An image state outside a dielectric in a pressing field

The image charge is 0.5, and its plane lies β = 3 behind the wall, so v = 0.125/(z + 3). In atomic units H = −½ d²/dz² + V on the continuum z > 0, with a hard wall at 0 and V = −v + 0.01z. Enclose E, the second level.

Bounds are rounded outwards (lower ones down, upper ones up), and coefficients so as to lower each tangent and raise the parabola; even an exact value may get a small safety margin. Gaps and percentages come from the printed numbers.

Near 0, v ≈ 1/24 − (1/72)z, and far out v ≈ 0.125/z − 0.375/z². Since V ≥ −0.125/z, the Coulomb level with one node, n = 2, gives E ≥ −0.125²/(2·2²) = −1/512. V is convex in 1/z, so it lies above its tangent at z = 7, 0.1362 − 0.5513/z. Hence E ≥ 0.1362 − 0.5513²/(2·2²) ≥ 0.0982. V is concave in z², so it lies below the parabola 0.0367 + 0.000537z² that touches at z = 10. Its frequency is ω = √0.001074, so E ≤ 0.0367 + 3.5ω ≤ 0.1515.

Some values, each from the unrounded v:
z | z·v | V | tangent | parabola
0.3 | 0.0114 | −0.0349 | −1.70 | 0.0367
1 | 0.0313 | −0.0213 | −0.415 | 0.0372
2 | 0.0500 | −0.00500 | −0.139 | 0.0388
5 | 0.0781 | 0.0344 | 0.0259 | 0.0501
7 | 0.0875 | 0.0575 | 0.0574 | 0.0630
10 | 0.0962 | 0.0904 | 0.0811 | 0.0904
20 | 0.109 | 0.195 | 0.109 | 0.252
50 | 0.118 | 0.498 | 0.125 | 1.38

Temple's E ≥ ⟨H⟩ − variance/(ρ − ⟨H⟩) needs a floor ρ under all but two levels. The tangent at z = 9.5, with n = 3, gives 0.1875 − 0.9748²/(2·3²) ≥ 0.1347, which is below E. Counting nodes in a staircase below V gives ρ = 0.192.

Lehmann's and Ritz's bounds from z (1 + αz)exp(−αz), with a geometric sequence of α chosen afresh in each row. The moments (uncertified) are Ritz's, and the variance is that of the mixture with the highest Temple bound. Gaps are relative to the last ⟨v⟩.
functions | first α | ratio | ⟨z⟩ | ⟨v⟩ | variance | lower | upper | gap/⟨v⟩ | seconds, given the α
2 | 0.28 | 1.3 | 11.8 | 0.0106 | 8.6e-4 | 0.127 | 0.148 | 1.8 | 0.02
3 | 0.39 | 1.2 | 10.0 | 0.0117 | 2.3e-4 | 0.1361 | 0.1403 | 0.36 | 0.02
4 | 0.4 | 1.2 | 10.1 | 0.0115 | 8.9e-5 | 0.1385 | 0.1400 | 0.13 | 0.02
6 | 0.5 | 1.2 | 9.78 | 0.0117 | 2.4e-5 | 0.13884 | 0.13910 | 0.022 | 0.04
9 | 0.3 | 1.2 | 9.80 | 0.0116 | 8.2e-7 | 0.1390444 | 0.1390496 | 4.5e-4 | 0.04
13 | 0.2 | 1.2 | 9.79 | 0.0116 | 6.0e-8 | 0.13904770 | 0.13904835 | 5.6e-5 | 0.06
18 | 0.1 | 1.2 | 9.79 | 0.0116 | 1.1e-9 | 0.139048232 | 0.139048253 | 1.8e-6 | 0.09

So 0.139048232 ≤ E ≤ 0.139048253. Half of the variance comes from z < 11 with two functions, and from z < 13 with 18. Relative to ⟨v⟩, the earlier lower bounds fall short of the best upper one by 1220% (Coulomb) and 352% (tangent).

Varying the pressing field:
the pressing field | tangent | parabola | lower | upper
0.0035 | 0.0453 | 0.07277 | 0.065628 | 0.065629
0.007 | 0.0757 | 0.1183 | 0.108031 | 0.108032
0.01 | 0.0982 | 0.1515 | 0.139048 | 0.139049
0.014 | 0.125 | 0.191 | 0.176073 | 0.176074
0.028 | 0.2041 | 0.3071 | 0.284925 | 0.284926